Density-matrix bounds for peroxynitrous acid (HOONO) as it twists about O1–O2, (8e, 7o)

The model geometry is planar Cs, with these bond lengths in Å: O1–O2 1.42; N–O2 1.36; N–O3 1.17; O1–H 0.97. Angles: N–O2–O1 112°, O3–N–O2 116°, H–O1–O2 98°. Dihedrals: O3–N–O2–O1 0°, N–O2–O1–H 180°. From there the two halves turn rigidly about O1–O2, until the dihedral H–O1–O2–N is θ = 0°, 30°, 60°, 90°, 120°, 150° and 180°. At each point H is the Coulomb Hamiltonian of 8 electrons in the 7 natural orbitals of a singlet CASSCF/def2-SVP solution, with 12 inner orbitals kept full. This finite model is defined by its integrals in double precision, and its lower bounds say nothing about the continuum.

Orbitals at 180° (main atomic weights):
1: π(N–O2); O2 2p 82%, N 2p 17%
2: σ(N–O2); O2 2p 56%, N 2p 33%
3: σ(O1–O2); O1/O2 2p 96%
4: π(N–O3); O3 2p 62%, N 2p 29%
5: π*(N–O); N 2p 53%, O3 2p 36%
6: σ*(O1–O2); O1 2p 45%, O2 2p 36%
7: σ*(N–O2); N 2p 41%, O2 2p 31%

E(θ) is H's lowest singlet eigenvalue, in millihartree (mEh) from −279.158 hartree. The correlation energy will mean its depth below the restricted Hartree–Fock solution of H that is reached from Φ, the closed-shell determinant of these orbitals with most weight in that state. How do the lower bounds hold up along this path, and do MP2 or coupled cluster fall below them?

Energy bounds are rounded outwards (lower ones down, upper ones up), and MP2, CCSD and CCSD(T) energies towards E. The bounds' gaps, and the percentages that follow, come from the printed numbers.

⟨H⟩ is linear in the one- and two-electron density matrices (the moments), so its minimum under conditions that every state obeys is a lower bound, here certified in interval arithmetic. The minimizing moments are called the optimum. With annihilators a, occupations n = a†a and their total N, ⟨B†B⟩ ≥ 0 for any linear combination B of monomials aa (D), a†a† (Q) or a†a (G). For aaa (T1) or a†aa (T2), the three-electron terms cancel in ⟨B†B + BB†⟩ ≥ 0. The moments are spin-invariant, and obey the sum rules ⟨X(N − 8)⟩ = ⟨XS_z⟩ = 0 for X = 1 or a†a.

Full CI gives the trial state Ψ, which is numerically exact, so the gaps below are the lower bounds' own slack.
θ | natural occupations | weight of Φ | correlation energy | E ≤
0° | 1.98 1.96 1.94 1.94 0.08 0.06 0.04 | 0.91 | 138 | −137.696
30° | 1.98 1.96 1.94 1.93 0.09 0.06 0.04 | 0.91 | 137 | −137.069
60° | 1.98 1.96 1.94 1.93 0.09 0.06 0.04 | 0.91 | 137 | −137.929
90° | 1.98 1.96 1.94 1.92 0.09 0.06 0.04 | 0.91 | 136 | −139.159
120° | 1.98 1.96 1.94 1.92 0.09 0.06 0.04 | 0.91 | 136 | −139.658
150° | 1.98 1.96 1.94 1.92 0.09 0.06 0.04 | 0.91 | 137 | −139.720
180° | 1.98 1.96 1.94 1.92 0.09 0.06 0.04 | 0.91 | 137 | −139.711

Lower bounds, with each gap as a share of the correlation energy:
θ | DQ | DQG | DQG+T1 | DQG+T1+T2
0° | −822 (496%) | −147.48 (7.1%) | −141.63 (2.9%) | −138.360 (0.48%)
30° | −823 (501%) | −146.72 (7.0%) | −140.90 (2.8%) | −137.698 (0.46%)
60° | −823 (500%) | −147.28 (6.8%) | −141.56 (2.7%) | −138.500 (0.42%)
90° | −823 (503%) | −148.28 (6.7%) | −142.66 (2.6%) | −139.694 (0.39%)
120° | −824 (503%) | −148.75 (6.7%) | −143.13 (2.6%) | −140.184 (0.39%)
150° | −828 (502%) | −148.91 (6.7%) | −143.23 (2.6%) | −140.253 (0.39%)
180° | −830 (504%) | −148.96 (6.8%) | −143.25 (2.6%) | −140.250 (0.39%)
mean seconds | 0.4 | 0.7 | 1.4 | 11

Next is the DQG optimum, uncertified. An eigenvalue is the least value of a condition's mean square over B with coefficients of norm 1 (– if above −10⁻⁵).
θ | DQG gap | largest difference from Ψ's occupations | T1 eigenvalue | T2 eigenvalue | gap closed by T1
0° | 9.784 | 0.0092 | −0.0084 | −0.012 | 60%
30° | 9.651 | 0.0094 | −0.0081 | −0.012 | 60%
60° | 9.351 | 0.0096 | −0.0075 | −0.012 | 61%
90° | 9.121 | 0.0097 | −0.0071 | −0.012 | 62%
120° | 9.092 | 0.0099 | −0.0070 | −0.012 | 62%
150° | 9.19 | 0.010 | −0.0072 | −0.012 | 62%
180° | 9.249 | 0.010 | −0.0073 | −0.012 | 62%

At 0°, where the DQG gap is largest in mEh, Ψ has the leading weights |2222000⟩ 0.912, |2220200⟩ 0.028, |2202020⟩ 0.021 (digits are occupations of that point's natural orbitals, in order). The DQG optimum violates T1, for example on orbitals 1 [π(N–O2)], 4 [mixed π] and 5 [π*(N–O)]. Take B₁ = a₄↓a₄↑a₁↑ and B₂ = a₅↓a₅↑a₁↑ (braces are anticommutators).
rounded mean of | Ψ | DQG
{B₁†, B₁} = n₁↑n₄↑n₄↓ + (1−n₁↑)(1−n₄↑)(1−n₄↓) = 1 − n₁↑ − n₄↑ − n₄↓ + n₁↑n₄↑ + n₁↑n₄↓ + n₄↑n₄↓ | 0.956 | 0.956
{B₂†, B₂} = n₁↑n₅↑n₅↓ + (1−n₁↑)(1−n₅↑)(1−n₅↓) | 0.030 | 0.028
{B₁†, B₂} = [n₁↑ + (1−n₁↑)]a†₄↑a†₄↓a₅↓a₅↑ = a†₄↑a†₄↓a₅↓a₅↑ | −0.166 | −0.173
In the last column the cross term's size exceeds the Cauchy–Schwarz limit √(0.956×0.028) = 0.164. For B = B₁ + 5B₂, ⟨B†B + BB†⟩ = 0.956 + 25×0.028 − 10×0.173 = −0.074, against 0.046 in Ψ. Alone, this 2×2 block gives E ≥ −147.29, closing 1.9% of the gap.

That optimum also violates T2, for example on orbitals 3 [σ(O1–O2)], 5 [π*(N–O)] and 6 [σ*(O1–O2)]. For B = a†₅↓a₆↑a₃↓, {B†, B} = n₃↓(1−n₅↓)n₆↑ + (1−n₃↓)n₅↓(1−n₆↑) = n₅↓ − n₃↓n₅↓ + n₃↓n₆↑ − n₅↓n₆↑ has the mean 0.004 in Ψ, but −0.003 in that optimum. Alone, this inequality gives E ≥ −147.41, closing 0.7% of the gap.

At 30°, Ψ has the leading weights |2222000⟩ 0.911, |2220200⟩ 0.030, |2202020⟩ 0.021. The DQG optimum violates T1, for example on orbitals 1 [π(N–O2)], 4 [mixed] and 5 [π*(N–O)]. Take B₁ = a₄↓a₄↑a₁↑ and B₂ = a₅↓a₅↑a₁↑.
rounded mean of | Ψ | DQG
{B₁†, B₁} = n₁↑n₄↑n₄↓ + (1−n₁↑)(1−n₄↑)(1−n₄↓) = 1 − n₁↑ − n₄↑ − n₄↓ + n₁↑n₄↑ + n₁↑n₄↓ + n₄↑n₄↓ | 0.955 | 0.955
{B₂†, B₂} = n₁↑n₅↑n₅↓ + (1−n₁↑)(1−n₅↑)(1−n₅↓) | 0.033 | 0.030
{B₁†, B₂} = [n₁↑ + (1−n₁↑)]a†₄↑a†₄↓a₅↓a₅↑ = a†₄↑a†₄↓a₅↓a₅↑ | −0.172 | −0.178
In the last column the cross term's size exceeds the Cauchy–Schwarz limit √(0.955×0.030) = 0.169. For B = B₁ + 5B₂, ⟨B†B + BB†⟩ = 0.955 + 25×0.030 − 10×0.178 = −0.075, against 0.060 in Ψ. Alone, this 2×2 block, the better of two tried, gives E ≥ −146.56, closing 1.7% of the gap.

At 180°, Ψ has the leading weights |2222000⟩ 0.907, |2220200⟩ 0.036, |2202020⟩ 0.023. The DQG optimum violates T1, for example on orbitals 1 [π(N–O2)], 4 [π(N–O3)] and 5 [π*(N–O)]. Take B₁ = a₄↓a₄↑a₁↑ and B₂ = a₅↓a₅↑a₁↑.
rounded mean of | Ψ | DQG
{B₁†, B₁} = n₁↑n₄↑n₄↓ + (1−n₁↑)(1−n₄↑)(1−n₄↓) = 1 − n₁↑ − n₄↑ − n₄↓ + n₁↑n₄↑ + n₁↑n₄↓ + n₄↑n₄↓ | 0.951 | 0.953
{B₂†, B₂} = n₁↑n₅↑n₅↓ + (1−n₁↑)(1−n₅↑)(1−n₅↓) | 0.039 | 0.036
{B₁†, B₂} = [n₁↑ + (1−n₁↑)]a†₄↑a†₄↓a₅↓a₅↑ = a†₄↑a†₄↓a₅↓a₅↑ | −0.189 | −0.193
In the last column the cross term's size exceeds the Cauchy–Schwarz limit √(0.953×0.036) = 0.185. For B = B₁ + 5B₂, ⟨B†B + BB†⟩ = 0.953 + 25×0.036 − 10×0.193 = −0.077, against 0.036 in Ψ. Alone, this 2×2 block gives E ≥ −148.81, closing 1.6% of the gap.

That optimum also violates T2, for example on orbitals 3 [σ(O1–O2)], 5 [π*(N–O)] and 6 [σ*(O1–O2)]. For B = a†₅↓a₆↑a₃↓, {B†, B} = n₃↓(1−n₅↓)n₆↑ + (1−n₃↓)n₅↓(1−n₆↑) = n₅↓ − n₃↓n₅↓ + n₃↓n₆↑ − n₅↓n₆↑ has the mean 0.004 in Ψ, but −0.003 in that optimum. Alone, this inequality gives E ≥ −148.90, closing 0.6% of the gap.

MP2, CCSD (iterated from the CISD amplitudes) and CCSD(T) are floating-point values for the same H, on the restricted Hartree–Fock solution that Φ relaxes to.
θ | HOMO–LUMO gap (hartree) | MP2 | CCSD | CCSD(T)
0° | 0.71 | −104.9 | −134.6 | −137.07
30° | 0.71 | −103.1 | −134.1 | −136.46
60° | 0.71 | −102.1 | −135.2 | −137.35
90° | 0.71 | −102.3 | −136.6 | −138.60
120° | 0.71 | −102.6 | −137.1 | −139.11
150° | 0.71 | −102.8 | −137.1 | −139.17
180° | 0.71 | −102.9 | −137.1 | −139.15
All the values shown lie above the upper bounds, and so above E.

One point's lower bound and another's upper bound enclose E(30°) − E(150°), which the trial energies put at 2.651.
conditions | at least | at most | width over that
DQG | −146.72 − (−139.720) = −7 | −137.069 − (−148.91) = 11.841 | 711%
DQG+T1 | −140.90 − (−139.720) = −1.18 | −137.069 − (−143.23) = 6.161 | 277%
DQG+T1+T2 | −137.698 − (−139.720) = 2.022 | −137.069 − (−140.253) = 3.184 | 44%
Even the last rung cannot show that 150° is lower than 120° or 180°.